A donor in a flat parabolic dot

The confinement has ω_x = 0.1 and ω_y = 0.25. In effective atomic units and without spin, H = ½p² + 0.005x² + 0.03125y² − 1/r. Enclose E, the lowest level with odd parity under x → −x and odd parity under y → −y, in the 2D continuum.

Bounds, including intermediate ones, are rounded outwards (lower ones down, upper ones up), and each ε up to which W ≥ 0 is proved is rounded down. Gaps and percentages come from the printed numbers.

Expanded, H = H₀ − 1/r with H₀ = ½p² + 0.005x² + 0.03125y². Its normal modes have Ω = 0.1 along x, with one quantum of 0.1 for the odd parity; Ω = 0.25 along y, with one quantum of 0.25 for the odd parity. So its spectrum in the sector starts at E₀ = 0.525.

Dropping the harmonic terms leaves the Coulomb level n = 5/2, so E ≥ −2/25. Giving 0.235p² to the attraction puts its level n = 5/2 at −0.08/0.47. Then H₀ − 0.235p² starts at 0.525·√0.53 ≥ 0.3822. Together, E ≥ 0.2119. From above, the trial function r² e^(−λr) with n, abs(m) = 5/2, 2 has ⟨H⟩ ≈ 0.5λ² − 0.4λ + 0.1903/λ², and λ = 0.91 gives E ≤ 0.2799.

To prove E ≥ ε, show that H − ε has no negative eigenvalue. For a share t of the kinetic energy, write H − ε = [t(p² + λ²)/2 − 1/r] + W. The bracket is diagonal in the Sturmians, which are Coulomb functions with the common exponent λ and ⟨1/r⟩ = 1. Its entries are tλn − 1, with n = radial nodes + |m| + ½, so only the first few are negative. If W ≥ 0, then W ≥ WP(PWP)⁻¹PW for any projector P (Aronszajn), and with P on a few Sturmians that leaves a finite matrix. For one function φ, with w = ⟨s, Wφ⟩ on each Sturmian s, the determinant changes sign, so that one negative eigenvalue is lifted, if ⟨φ, Wφ⟩ + Σw²/(tλn − 1) < 0. Sturmians left out of a table have w = 0.

Take t = 0.371, λ = 1 and ε = 0.2301. Then H₀ − 0.1855p² starts at 0.525·√0.629 ≥ 0.41637. That is at least ε + tλ²/2 = 0.4156, so W ≥ 0. For the single Sturmian φ with n, abs(m) = 5/2, 2,
  Wφ = [1.5725/r − 0.7301 + 0.005x² + 0.03125y²]φ.
The table has each operator's element between s and φ at λ = 1. By scaling, w is their sum with the weights −0.7301, 0.005 and 0.03125, plus 1.5725 for s = φ.
s (n, abs(m)) | overlap | x² | y² | w | tλn − 1 | w²/(tλn − 1)
5/2, 2 | 5/2 | 105/8 | 105/8 | 0.2230 | −0.0725 | −0.6859
7/2, 2 | −√5/2 | −63√5/8 | −63√5/8 | 0.1779 | 0.2985 | 0.1060
9/2, 2 | 0 | 21√15/8 | 21√15/8 | 0.3685 | 0.6695 | 0.2028
9/2, 4 | 0 | 9√105/8 | −9√105/8 | −0.3026 | 0.6695 | 0.1368
11/2, 2 | 0 | −3√35/8 | −3√35/8 | −0.08042 | 1.0405 | 0.006216
11/2, 4 | 0 | −3√105/8 | 3√105/8 | 0.1009 | 1.0405 | 0.009785
The last column and ⟨φ, Wφ⟩ = 0.2230 add up to −0.0013 < 0. That lifts the bracket's only negative entry, so E ≥ 0.2301.

Now P takes all Sturmians with n ≤ N. The upper bound is Rayleigh–Ritz's in the same shells, with its own λ, and both are checked in interval arithmetic.
N | functions | λ | t | lower | upper | gap/binding | seconds, given λ
5/2 | 1 | 1 | 0.371 | 0.2301 | 0.280 | 0.17 | 0.01
7/2 | 2 | 1.3 | 0.26 | 0.2318 | 0.261 | 0.10 | 0.01
9/2 | 4 | 1.1 | 0.325 | 0.23463 | 0.2401 | 0.019 | 0.01
13/2 | 9 | 1.1 | 0.3244 | 0.23524 | 0.23586 | 0.0021 | 0.02
17/2 | 16 | 1.5 | 0.2064 | 0.235370 | 0.235462 | 3.2e-4 | 0.02
23/2 | 30 | 1.5 | 0.2064 | 0.2354043 | 0.23540824 | 1.4e-5 | 0.03
31/2 | 56 | 2 | 0.1274 | 0.235407244 | 0.235407274 | 1.0e-7 | 0.05
The binding energy obeys 0.289592726 ≤ E₀ − E ≤ 0.289592756, and relative gaps use its lower end. The earlier lower bounds fall short of the best upper one by 109% (free atom), 8.1% (shared kinetic energy) and 1.8% (one-function projection). For a host like GaAs (mass 0.067, permittivity 12.5) the energy unit is 11.7 meV, so this level lies about 3.39 meV below E₀.

Keeping only the lowest angular momenta, at N = 23/2 and the same λ, with t searched afresh:
max abs(m) | its weight in ψ at N = 31/2 (uncertified) | lower | upper
2 | 0.9517 | 0.2332 | 0.256
4 | 0.0462 | 0.23534 | 0.2370
6 | 0.0020 | 0.235396 | 0.23551
8 | 9.0e-5 | 0.2354024 | 0.2354137

At N = 23/2 and λ = 1.5, a small t leaves more Sturmians with tλn < 1, and a large t makes W ≥ 0 fail sooner:
t | 1/(tλ) | W ≥ 0 is proved up to ε = | lower
0.02 | 33.3 | 0.4972 | none found
0.05 | 13.3 | 0.4554 | none found
0.1 | 6.67 | 0.3855 | 0.235386
0.2064 | 3.23 | 0.23549 | 0.2354043
0.41 | 1.63 | −0.0580 | −0.059

The best Ritz function's moments (uncertified), with the first trial's in brackets, are ⟨1/r⟩ ≈ 0.327 (0.364), ⟨x²⟩ ≈ 8.55 (6.34) and ⟨y²⟩ ≈ 5.01 (6.34).

Other levels, bounded the same way:
sector | level | lower | upper | level − E ≥ | ≤
even in x, even in y | 1 | −1.99327 | −1.99326 | −2.22868 | −2.22866
odd in x, even in y | 1 | −0.13675 | −0.13674 | −0.37216 | −0.37214
even in x, odd in y | 1 | −0.06206 | −0.06205 | −0.29747 | −0.29745

Varying a factor on the confining frequencies:
factor | E₀ | binding at least | at most
0.3 | 0.1575 | 0.17666 | 0.17667
0.7 | 0.3675 | 0.24844 | 0.24845
1 | 0.525 | 0.28959 | 0.28960
1.4 | 0.735 | 0.33596 | 0.33598